Moment hierarchy for the mixed-spin (1/2, 2) Heisenberg model on the pendant-spin square-octagon lattice, J = (1, 1, 0.3)

Spins 1/2 (A sites) and 2 (B sites) sit on the infinite square-octagon lattice with one extra site hanging from every site. Its 2D cell has eight sites (A1 to A4, B1 to B4), and A3(0,−1) is A3 shifted by (0,−1) cells. Each cell's ten bonds form three symmetry classes:
class 1, J₁ = 1: A1–A2, A1–A4, A2–A3, A3–A4 (making squares)
class 2, J₂ = 1: A1–A3(0,−1), A2–A4(−1,0) (making dimers)
class 3, J₃ = 0.3: A1–B1, A2–B2, A3–B3, A4–B4 (to the pendant sites, making dimers)
H = Σ J Sᵢ·Sⱼ counts each bond once, with ħ = 1. Bound the ground-state energy per site, e.

Bounds and proved ranges are rounded outwards (lower ends down, upper ends up). Gaps and percentages come from the printed numbers.

Let c₁, c₂, c₃ be the means of ⟨S·S⟩ over each class. Then e = 0.5 c₁ + 0.25 c₂ + 0.15 c₃. Squares give a first bound. Their four-spin terms cancel by S×S = iS, and an unbonded pair is given its extreme S·S.
Let S be A1's spin, and L₁ the sum over A2, A4, L₂ the spin of A3(0,−1) and L₃ the spin of B1. For U = −3.45 S − 0.5 L₁ − 0.5 L₂ − 0.28 L₃ + iS×(L₁ + L₂ + 0.56 L₃) and V = 1.72 + S·(L₁ + L₂ + 0.56 L₃),
  0 ≤ U†·U + V² = 11.885275 + 11.79 S·L₁ + 11.79 S·L₂ + 7.0952 S·L₃ + L₁² + 2L₁·L₂ + 1.12 L₁·L₃ + L₂² + 1.12 L₂·L₃ + 0.3136 L₃².
On average S·L₁ = 2c₁, S·L₂ = c₂, S·L₃ = c₃, L₁² ≤ 2, L₁·L₂ ≤ 0.5, L₁·L₃ ≤ 2, L₂² = 0.75, L₂·L₃ ≤ 1 and L₃² = 6, so 23.58 c₁ + 11.79 c₂ + 7.0952 c₃ ≥ −20.876875.
Multiplying by 0.02114 gives e ≥ −0.44134 + R, with the remainder R = 0.00152 c₁ + 0.00076 c₂ + 0.000008 c₃ (rounded away from zero). Since c₁ ≥ −3/4, c₂ ≥ −3/4 and c₃ ≥ −3/2, R ≥ −0.00173. So e ≥ −0.4431.

Any state bounds e from above. These repeat a unit along the given cell vectors, perhaps with commuting or disjoint gates on top, so that interval arithmetic can evaluate them on the infinite lattice.
optimized unit | repeated by | e ≤
16 unentangled spins | (1,1) (1,−1) | −0.3375 + 10⁻⁶
16 spins with 20 commuting gates exp(−iθSᶻSᶻ), one a bond, in local axes | (1,1) (1,−1) | −0.4084
one 11-site and five 1-site clusters | (1,1) (1,−1) | −0.3882
one 11-site and five 1-site clusters joined by three 3-site and two 2-site gates | (1,1) (1,−1) | −0.4106

The matrix ⟨P†Q⟩ over any list of operators is positive semidefinite in every state. A ground state averaged over symmetries keeps its energy, so entries can be equated under translations and 8 point operations, and many vanish or coincide by spin symmetries and time reversal. Optimizing over the remaining entries, or moments, is a semidefinite program, whose dual certificate is verified in interval arithmetic. Lists are centred on A1 and B1, with 1 included, and reach is the sum of an operator's sites' distances from the centre, in bonds. For example, with A1, A2, A3(0,−1) as sites 0 to 2, the matrix's real part, summed over components, includes
P \ Q | S₀ | S₁ | S₂ | iS₀×S₁ | iS₀×S₂
S₀ | 3/4 | c₁ | c₂ | −c₁ | −c₂
S₁ | c₁ | 3/4 | ⟨S₁·S₂⟩ | c₁ | 0
S₂ | c₂ | ⟨S₁·S₂⟩ | 3/4 | 0 | c₂
iS₀×S₁ | −c₁ | c₁ | 0 | 3/8 − (1/2)c₁ | (1/2)⟨S₁·S₂⟩
iS₀×S₂ | −c₂ | 0 | c₂ | (1/2)⟨S₁·S₂⟩ | 3/8 − (1/2)c₂

rung | operators added (how many at each centre) | moments | e ≥ | relative gap to −0.4106 | uncertified c₁, c₂, c₃ | seconds
1 | Sᵢ to reach 1 (5+2) | 7 | −0.8807 | 114% | −0.750, −0.750, −2.121 | <0.1
2 | Sᵢ to reach 5 (69+45) | 159 | −0.8807 | 114% | −0.750, −0.750, −2.121 | <0.1
3 | Sᵢ·Sⱼ on bonds to reach 5 (27+13) | 225 | −0.5650 | 38% | −0.499, −0.499, −1.270 | <0.1
4 | Sᵢ×Sⱼ on bonds to reach 5 (27+13) | 356 | −0.4299 | 4.7% | −0.345, −0.338, −1.151 | 0.2
5 | rank-2 SᵢSⱼ on bonds to reach 5 (27+13) | 356 | −0.4299 | 4.7% | −0.345, −0.338, −1.151 | 0.2
6 | products of spins two steps apart to reach 2 (42+9) | 668 | −0.4225 | 2.9% | −0.340, −0.332, −1.129 | 0.4
7 | three-spin products to reach 4 (64+12) | 1328 | −0.4209 | 2.5% | −0.337, −0.328, −1.135 | 2
8 | Sᵢ to reach 6 (98+69); Sᵢ×Sⱼ on bonds to reach 7 (50+27); products of spins two steps apart to reach 6 (228+114); three-spin products to reach 5 (100+24) | 4327 | −0.4193 | 2.1% | −0.335, −0.325, −1.136 | 35
Rank 2 is the symmetric traceless part of the tensor product, and pairs two steps apart get all three products. Three-spin products live on connected triples, as Sᵢ(Sⱼ·Sₖ) and Sᵢ·(Sⱼ×Sₖ). The levels of a two-arm star require c₂ + c₃ ≥ −1.75, but rungs 1, 2 and 3 have −2.871, −2.871 and −1.769. Rung 4 has −1.489.

Starting from rung 7's −0.4209, each group of operators is either dropped or extended by one shell, and the extensions' gains were used to choose rung 8:
operators | e ≥ if dropped | next reach (how many) | moments | e ≥ if extended
Sᵢ | −0.4242 | 6 (98+69) | 1703 | −0.4207
Sᵢ·Sⱼ on bonds | −0.4209 | 7 (50+27) | 1471 | −0.4208
Sᵢ×Sⱼ on bonds | −0.4227 | 7 (50+27) | 1612 | −0.4207
rank-2 SᵢSⱼ on bonds | −0.4209 | 7 (50+27) | 1755 | −0.4209
products of spins two steps apart | −0.4237 | 4 (114+42) | 1936 | −0.4200
three-spin products | −0.4225 | 5 (100+24) | 2048 | −0.4205
Dropping Sᵢ costs most, 0.0033 or 32% of that rung's gap. Of the extensions that were run, that of products of spins two steps apart gains most, 0.0009 or 8.7% of that rung's gap. Adding Sᵢ·Sⱼ on bonds gained 0.3157 at first, but none of that is lost by dropping them now.

Rung 8 raises the −0.4431 worked out above to −0.4193, with a separate certificate that isn't printed. So −0.4193 ≤ e ≤ −0.4106, which is 0.0731 to 0.0818 below the unentangled state's −0.3375. Quantum Monte Carlo on 800 sites at temperature 1/120 (after a run at 1/20 came out above the upper bound) gives an uncertified −0.4150 ± 0.0001, 49% of the way from the lower bound to the upper. Minimizing and maximizing a mean under rung 7 and e ≤ −0.4106 bounds it too.
symmetry-averaged mean | rung 8, uncertified | best trial state | proved range
c₁ | −0.335 | −0.333 | −0.401 to −0.258
c₂ | −0.325 | −0.321 | −0.445 to −0.206
c₃ | −1.136 | −1.093 | −1.310 to −0.913
S·S on A1–A3 (2 steps) | 0.218 | not run | ≥ 0.139
S·S on A1–B2 (2 steps) | 0.893 | not run | 0.695 to 0.975
S·S on A1–B3 (3 steps) | −0.872 | not run | −1.102 to −0.513
S·S on A1–B2(1,0) (3 steps) | −0.854 | not run | not run
S·S on A1–A3(1,−1) (4 steps) | 0.179 | not run | not run

At other values of J₃, rung 7 and a state with commuting gates, its repeating unit and angles chosen afresh for each row, give these bounds, beside the rung's uncertified means:
J₃ | e ≥ | e ≤ | relative gap | c₁ | c₂ | c₃ | S·S on A1–A3
−0.3 | −0.4008 | −0.3890 | 3.0% | −0.36 | −0.35 | 0.88 | 0.23
−0.1 | −0.3177 | −0.3013 | 5.4% | −0.38 | −0.36 | 0.75 | 0.23
0.1 | −0.3199 | −0.3037 | 5.3% | −0.38 | −0.35 | −0.84 | 0.23
0.5 | −0.5422 | −0.5286 | 2.6% | −0.30 | −0.29 | −1.28 | 0.20
0.7 | −0.6743 | −0.6585 | 2.4% | −0.27 | −0.26 | −1.36 | 0.19
1.1 | −0.9542 | −0.9342 | 2.1% | −0.22 | −0.22 | −1.43 | 0.16